Effective mass along ∇z from the ground state's density, in a tetragonal lattice with space group P4̄m2

In the infinite continuum, H = −∇² + (∇²√ρ)/√ρ has ground state √ρ, where

ρ = 1 + 0.15 C₁ − 0.1 C₂ − 0.4 C₃
C₁ = cos z
C₂ = cos x + cos y
C₃ = cos x sin z − cos y sin z

The coordinates are the phases of the reciprocal basis vectors, in which ∇² = ∂x² + ∂y² + 0.75∂z². For small k along ∇z the lowest band is φ|k|². Bound φ = m/m*, which is also a mean-field condensate's superfluid fraction at this density.

Bounds are rounded outwards (lower ones down, upper ones up). Percentages come from the printed numbers.

For periodic u, the state √ρ exp(iκ(z + u)) has energy κ²J, where J = ⟨ρ|∇(z + u)|²⟩ is a mean over the cell. The best u is exact to order κ², so φ = min J/0.75. Subdividing the cell proves 0.18 ≤ ρ ≤ 1.82, so φ ≥ 0.18. By Cauchy–Schwarz, any conserved current also gives a lower bound. A uniform one gives φ ≥ 1/⟨1/ρ⟩ ≥ 0.87, and straight streamlines (Leggett) the mean of each line's harmonic mean, φ ≥ 0.89. At fixed z, ρ averages to 1 + 0.15 cos z, so the best u(z) gives the harmonic mean of that, φ ≤ 0.989.

Any u has a residual r = ∇·ρ∇(z + u), and correcting it would lower J by exactly ⟨r (−∇·ρ∇)⁻¹ r⟩. Replacing ρ there by its extremes puts the minimum between J − R/0.18 and J − R/1.82, where R = ⟨r (−∇²)⁻¹ r⟩. These nine waves are needed, with −∇²f = tf:

wave | t | mean square
f₁ = sin z | 0.75 | 1/2
f₂ = cos x cos z − cos y cos z | 1.75 | 1/2
f₃ = cos x − cos y | 1 | 1
f₄ = cos x sin z + cos y sin z | 1.75 | 1/2
f₅ = sin 2z | 3 | 1/2
f₆ = cos x cos 2z − cos y cos 2z | 4 | 1/2
f₇ = cos 2x cos z − cos 2y cos z | 4.75 | 1/2
f₈ = cos x cos y sin 2z | 5 | 1/8
f₉ = cos 2x sin 2z + cos 2y sin 2z | 7 | 1/2

∇z·∇C₁ = −0.75 f₁, ∇z·∇C₂ = 0 and ∇z·∇C₃ = 0.75 f₂. So u = 0 has r = −0.1125 f₁ − 0.3 f₂ and R = 0.1125²×(1/2)/0.75 + 0.3²×(1/2)/1.75 ≈ 0.03415, giving 0.747 ≤ φ ≤ 0.975, which gains nothing from below. Next vary u in f₁ and f₂.

−∇·(C₁∇f₁) = (3/4) f₅
−∇·(C₂∇f₁) = (3/4) f₄
−∇·(C₃∇f₁) = −(3/4) f₆
−∇·(C₁∇f₂) = (1/2) f₃ + (5/4) f₆
−∇·(C₂∇f₂) = (11/8) f₇
−∇·(C₃∇f₂) = (3/4) f₅ − (5/2) f₈ + (7/8) f₉

With coefficients c₁ and c₂, J = 0.75 + 0.1125 c₁ + 0.3 c₂ + 0.375 c₁² + 0.875 c₂². Near its minimum, u = −0.15 f₁ − 0.17 f₂ has J ≈ 0.7159 and
r = −0.0025 f₂ + 0.01275 f₃ − 0.01125 f₄ − 0.034125 f₅ + 0.076875 f₆ − 0.023375 f₇ + 0.17 f₈ − 0.0595 f₉.
Then R ≈ 0.00217 (its largest parts being 34% from f₆, 33% from f₈ and 12% from f₉), so 0.938 ≤ φ ≤ 0.953. The best u has the symmetry of ∇z·∇ρ, and all such waves up to a cutoff give:

symmetrized waves in u | J/0.75 ≤ | φ ≥ | φ ≤ | width/(1 − φ) | time
4 with t ≤ 1.75 | 0.955 | 0.939 | 0.953 | 28% | 1 ms
9 with t ≤ 4 | 0.9529 | 0.9440 | 0.9521 | 16% | 0.9 ms
20 with t ≤ 7.75 | 0.95115 | 0.95004 | 0.95104 | 2.0% | 0.8 ms
45 with t ≤ 13.75 | 0.95092 | 0.95072 | 0.95090 | 0.37% | 1 ms
102 with t ≤ 25.75 | 0.950867 | 0.950849 | 0.950865 | 0.033% | 3 ms
226 with t ≤ 45 | 0.95086149 | 0.95086059 | 0.95086140 | 0.0016% | 6 ms

So 1.05167798 ≤ m*/m ≤ 1.05167888. Second order in ρ − 1 gives 1 − 0.03415/0.75, which is provably too high, by about 7.3% of 1 − φ. Along ∇x, φ lies in [0.9702, 0.9703], so that direction is lighter.

Changing the modulation gives:

ρ | second order | certified φ
1 + 0.075 C₁ − 0.05 C₂ − 0.2 C₃ | 0.9886 | [0.9884, 0.9885]
1 − 0.1 C₂ − 0.4 C₃ | 0.9657 | [0.9632, 0.9633]
1 + 0.15 C₁ − 0.4 C₃ | 0.9545 | [0.9510, 0.9511]
1 + 0.15 C₁ − 0.1 C₂ | 0.9888 | [0.9886, 0.9887]